SU(3) electrons at fillings 1/3, 4/5 and 3/2 of the n = 1 Landau level, with Yukawa repulsion

Electrons with three degenerate flavours on the infinite plane are confined to the n = 1 Landau level, with ν particles per flux quantum. Lengths are in magnetic lengths ℓ, and energies in e²/ℓ. The pair potential is v(r) = exp(−1.5r)/r, with transform v̂(k) = 2π/√(k² + 2.25). The level's form factor is F = 1 − (1/2)x, with x = k². We bound ε, the least interaction energy per particle less the uniform mean field, over all flavour states, in this projected model.

Bounds are rounded outwards: lower ones and their terms down, and upper ones (the trial states' energies) up. Gaps and percentages come from the printed numbers.

The guiding centres Rⱼ have a structure factor s = ⟨|Σⱼ exp(ik·Rⱼ)|²⟩/N ≥ 0, averaged over angles and without the mean density's peak. Write x = k² and [f] = ∫s f exp(−x/2) dx. A particle has on average aₘ = 2ν − 2(−1)ᵐ + [Lₘ] ≥ 0 partners of relative angular momentum m, with Laguerre's Lₘ(x). Swapping a pair's flavours gives −(−1)ᵐ, so the SU(3) generators' structure factor, also nonnegative, has moments [Lₘ]′ = 16/3 − (4/3)aₘ for even m and −16/3 + (2/3)aₘ for odd m. With U = (1 − (1/2)x)² v̂/(4π), ε = ε₀ + [U]/2, where ε₀ = −½∫U exp(−x/2) dx = −0.20062, rounded down. Since s ≥ 0, any W ≤ U has [W] ≤ [U], and any Y ≥ 0 has [Y] ≥ 0. A certificate is a W whose moment the constraints bound from below. Interval arithmetic proves each inequality for all x > 0.

ν = 1/3.
W = 0.085L₀ + 0.084L₂ + 0.009L₃ = 0.178 − 0.195x + 0.111x²/2 − 0.009x³/6 ≤ U

x | 0.5 | 1 | 2.4 | 4 | 9.1 | 15
U | 0.1696 | 0.0693 | 0.0093 | 0.2000 | 1.870 | 5.086
W | 0.0942 | 0.0370 | 0.0089 | 0.1900 | 1.869 | 4.678

So [W] = 0.32 − 0.356ν + 0.085a₀ + 0.084a₂ + 0.009a₃, and ε ≥ −0.20062 + 0.10066 = −0.09996.

ν = 4/5.
W = 0.073L₀ + 0.072L₂ + 0.004L₃ = 0.149 − 0.156x + 0.084x²/2 − 0.004x³/6 ≤ U

x | 0.5 | 1 | 2.1 | 4 | 7 | 10 | 18.5
U | 0.1696 | 0.0693 | 0.0006 | 0.2000 | 1.027 | 2.286 | 7.471
W | 0.0814 | 0.0343 | 0.0004 | 0.1543 | 0.8863 | 2.122 | 7.416

So [W] = 0.282 − 0.298ν + 0.073a₀ + 0.072a₂ + 0.004a₃, and ε ≥ −0.20062 + 0.02180 = −0.17882.

ν = 3/2. No short certificate was found that gains much.

Upper bounds come from Hartree–Fock states with full flavours and one partly filled. Uniform occupation f of a flavour gives its particles fε₀. Two crystals that converged poorly are left out.

State | ν = 1/3 | ν = 4/5 | ν = 3/2
uniform occupation | −0.0668 | −0.1604 | −0.1671
stripes | −0.0838 (period 4.8) | −0.1646 (period 4.9) | −0.1717 (period 5)
triangular Wigner crystal | −0.0844 | −0.1660 (of holes) | −0.1701
triangular crystal of 2-particle bubbles | −0.0840 | – | −0.1717
triangular crystal of 3-particle bubbles | – | – | −0.1710

Optimized lower bounds follow, first from the pair constraints up to a given m, and last with one group of them left out.

Constraints | ν = 1/3 | ν = 4/5 | ν = 3/2 | Time
s ≥ 0 alone | −0.2007 | −0.2007 | −0.2007 | –
m ≤ 1 | −0.2007 | −0.2007 | −0.2007 | 0.03 s
m ≤ 3 | −0.0997 | −0.1787 | −0.2007 | 0.05 s
m ≤ 5 | −0.0996 | −0.1768 | −0.2007 | 0.09 s
m ≤ 7 | −0.0996 | −0.1767 | −0.2007 | 0.09 s
m ≤ 11 | −0.0993 | −0.1766 | −0.2007 | 0.2 s
m ≤ 15 | −0.0993 | −0.1765 | −0.2007 | 0.3 s
m ≤ 19 | −0.0993 | −0.1765 | −0.2007 | 0.3 s
m ≤ 18 without aₘ ≥ 0 | −0.2007 | −0.2007 | −0.2007 | –
m ≤ 19 without the flavour channel | −0.0993 | −0.1765 | −0.2007 | –

With gaps relative to the best trial energy:
At ν = 1/3, −0.0993 ≤ ε ≤ −0.0844 (18%); at maximal polarization, the pair constraints of the one partly filled flavour give ε ≥ −0.0989.
At ν = 4/5, −0.1765 ≤ ε ≤ −0.1660 (6.3%); at maximal polarization, the pair constraints of the one partly filled flavour give ε ≥ −0.1669.
At ν = 3/2, −0.2007 ≤ ε ≤ −0.1717 (17%); at maximal polarization, the pair constraints of the one partly filled flavour give ε ≥ −0.1765.

The first amplitudes at the relaxations' optima are uncertified, and 0 means under 0.0005. They're left out for ν = 3/2.

m | 0 | 1 | 2 | 3 | 4 | 5 | 6 | 7
pseudopotential Vₘ | 0.147 | 0.0375 | 0.109 | 0.0239 | 0.00855 | 0.00366 | 0.00174 | 0.000887
ν = 1/3: aₘ with pair constraints | 0 | 0.08 | 0 | 0 | 0 | 5.31 | 0.77 | 0
in the best trial state | 0 | 0.28 | 0 | 1.40 | 0 | 2.08 | 0 | 1.51
ν = 4/5: aₘ with pair constraints | 0 | 3.07 | 0 | 0.94 | 4.30 | 0 | 0 | 4.84
in the best trial state | 0 | 3.00 | 0 | 3.04 | 0 | 3.18 | 0 | 3.35